Choosing moments to bound the energy of an icosahedron in the Hubbard model

The 12 sites have one orbital each, and the 30 bonds are 1–2–…–7, 8–9–10–11–12, 1–6, 1–8, 1–9, 1–12, 2–6, 2–7, 2–9, 3–7, 3–9, 3–10, 4–7, 4–10, 4–11, 5–7, 5–11, 5–12, 6–12, 8–10, 8–11 and 8–12. The Hamiltonian is H = −t Σ hᵢⱼ + U Σ nᵢ↑nᵢ↓, where hᵢⱼ = Σσ (c†ᵢσ cⱼσ + h.c.) hops along a bond. Here t = 1 and U = 3, so energies are in units of t.

E₀ is the lowest energy of this finite lattice model with 13 electrons. Which of 11 families of constraints raise a lower bound on it most cheaply?

Bounds are rounded outwards (lower ones down, upper ones up). Unless stated otherwise, gaps and percentages come from the printed numbers.

The one-electron levels are −5, −2.236 (three times), 1 (five times) and 2.236 (three times), so 13 free electrons leave an open shell, with five in the five orbitals at 1, at a total of −18.42. With the interaction, the best determinant found, with Sᶻ = 3/2, gives E₀ ≤ −9.455, and a Lanczos vector of spin 5/2 over 731,808 determinants gives E₀ ≤ −10.253. Their difference, 0.798, serves as the correlation energy.

A ground state chosen with total Sᶻ = ½ makes the matrix ⟨A†B⟩ positive semidefinite for A, B in any list of operators, and has ⟨A†(Σnᵢ − 13)⟩ = ⟨A†(Sᶻ − ½)⟩ = 0, so the least ⟨H⟩ under these conditions is a lower bound. The first list has 1, cᵢσ, nᵢ, nᵢ↑nᵢ↓, cᵢ↑cᵢ↓, the spins Sᵢ and their adjoints. Averaging over the 120 permutations of the sites that preserve H leaves 33 unknown moments, and the bound is −15.417. No state has the optimal moments found. They make site 1 empty, single and double with probabilities p₀ = 0.000, p₁ = 0.917 and p₂ = 0.083, for which Cauchy–Schwarz limits √(⟨h₁₂⟩² + ⟨h₁₆⟩² + ⟨h₁₈⟩² + ⟨h₁₉⟩² + ⟨h₁,₁₂⟩²) to √(8p₁)(√p₀ + √p₂) = 0.78, yet they have √(0.614² + 0.614² + 0.614² + 0.614² + 0.614²) = 1.37.

At site 1 the equations of motion are
  [c₁↑, H] = −c₂↑ − c₆↑ − c₈↑ − c₉↑ − c₁₂↑ + 3n₁↓c₁↑,
  [n₁↓c₁↑, H] = 3n₁↓c₁↑ − (n₁↓c₂↑ − S⁻₁c₂↓ + c†₂↓c₁↑c₁↓) − (n₁↓c₆↑ − S⁻₁c₆↓ + c†₆↓c₁↑c₁↓) − (n₁↓c₈↑ − S⁻₁c₈↓ + c†₈↓c₁↑c₁↓) − (n₁↓c₉↑ − S⁻₁c₉↓ + c†₉↓c₁↑c₁↓) − (n₁↓c₁₂↑ − S⁻₁c₁₂↓ + c†₁₂↓c₁↑c₁↓).
They suggest some of these 11 candidates, each taken together with adjoints, spin-rotated images and i ↔ j:
- Hubbard operators: nᵢ↓cᵢ↑ on the 12 sites
- bond hops: c†ᵢσ cⱼσ′ on the 30 bonds
- bond pairs: cᵢσ cⱼσ′ on the 30 bonds
- spin-dressed electrons: Sᶻᵢcⱼ↑ + S⁻ᵢcⱼ↓ on the 30 bonds
- charge-dressed electrons: nᵢcⱼ↑ on the 30 bonds
- exchange operators: Sᵢ·Sⱼ on the 30 bonds
- distant spin dressings: Sᶻᵢcₖ↑ + S⁻ᵢcₖ↓ on the 30 pairs i, k two bonds apart
- distant pairs: cᵢσ cₖσ′ on the 30 pairs i, k two bonds apart
- two-site density matrices: ρ ⪰ 0 on the 30 bonds
- three-site density matrices: ρ ⪰ 0 on the 80 connected triples
- stationarity conditions: ⟨[H, A†B]⟩ = 0, true of any eigenstate, for A and B of the form cᵢ↑ or nᵢ↓cᵢ↑

Each round tries every candidate left. The table gives the share of the remaining gap that it closes, and in brackets the moments that it adds. Of those that close at least 2% and a third of the round's largest share, the best per added moment is kept. A row ends when its family is kept. Nothing tried in round 4 reaches 2%, so we stop there. Figures for sets whose bounds aren't printed use unrounded values.

candidate | round 1 | round 2 | round 3 | round 4
Hubbard operators | 59% (12)
bond hops | 36% (86) | 0% (84) | 0% (75) | 0.2% (66)
bond pairs | 10% (44) | 0% (42) | 0% (38) | 0% (38)
spin-dressed electrons | 0% (61) | 62% (68)
charge-dressed electrons | 23% (60) | 9% (66) | 3% (109) | 1% (151)
exchange operators | 0% (19) | 0% (19) | 0% (17) | 0% (13)
distant spin dressings | 0% (61) | 6% (68) | 19% (123)
distant pairs | 0% (44) | 0% (42) | 0% (42) | 0% (38)
two-site density matrices | 9% (4) | 0% (0) | 0% (0) | 0% (0)
three-site density matrices | 26% (146) | 0.5% (138) | 0% (114) | 0% (107)
stationarity conditions | 0% (6) | 0% (6) | 0% (6) | 0% (6)

round | added | moments | largest block | seconds for the kept set | E₀ ≥ | gap/correlation energy
1 | Hubbard operators | 45 | 8 | 0.1 | −12.384 | 267%
2 | spin-dressed electrons | 113 | 15 | 0.3 | −11.054 | 100%
3 | distant spin dressings | 236 | 24 | 1.3 | −10.903 | 81%

The spin-dressed electrons work together with the Hubbard operators: they raise the bound by under 0.001 in round 1, but by 1.330 in round 2. Once the Hubbard operators are in, the gain from bond hops falls from 1.882 to under 0.001. Leaving one family out of the final set multiplies its gap by 8.0 (Hubbard operators), 3.1 (spin-dressed electrons) and 1.23 (distant spin dressings).

Here are some uncertified moments of the optima found, beside the symmetry-averaged trial state's. Spin correlations are left out where the energy needn't fix them yet.

moment | round 1 | round 2 | round 3 | trial state
⟨n₁↑n₁↓⟩ | 0.148 | 0.180 | 0.181 | 0.202
⟨h₁₂⟩ | 0.591 | 0.585 | 0.581 | 0.585
⟨S₁·S₂⟩ | – | −0.119 | −0.087 | −0.006

The mean occupations per one-electron orbital, each rounded on its own, are:

level | round 1 | round 2 | round 3 | trial state
−5.000 | 2.000 | 1.964 | 1.977 | 1.981
−2.236 | 1.978 | 1.956 | 1.941 | 1.945
1.000 | 0.935 | 0.997 | 0.995 | 1.000
2.236 | 0.131 | 0.062 | 0.075 | 0.061

With the multipliers checked in interval arithmetic, the families kept give −10.903 ≤ E₀ ≤ −10.253. For other values of U, here is the bracket with the first list and Hubbard operators, and the share of it that one more family closes.

U | −8 | −2 | 1 | 2 | 4 | 8 | 16
E₀ ≤ | −56.840 | −26.701 | −15.505 | −12.782 | −7.924 | −0.645 | 9.494
E₀ ≥ | −60.270 | −28.188 | −16.231 | −14.229 | −10.665 | −4.627 | 5.398
bond hops | 0% | 0% | 0% | 0% | 0.1% | 0% | 0%
bond pairs | 0% | 0% | 0% | 0% | 0% | 0% | 0%
spin-dressed electrons | 7% | 10% | 64% | 63% | 61% | 61% | 63%
charge-dressed electrons | 31% | 25% | 9% | 10% | 9% | 7% | 10%
exchange operators | 0% | 0% | 0% | 0% | 0% | 0% | 0%
distant spin dressings | 1% | 2% | 14% | 8% | 5% | 6% | 13%
distant pairs | 0% | 0% | 0% | 0% | 0% | 0% | 0%
two-site density matrices | 0% | 0% | 0% | 0% | 0.1% | 5% | 17%
three-site density matrices | 1% | 0% | 0% | 0% | 2% | 10% | 25%
stationarity conditions | 0% | 0% | 0% | 0% | 0% | 0% | 0%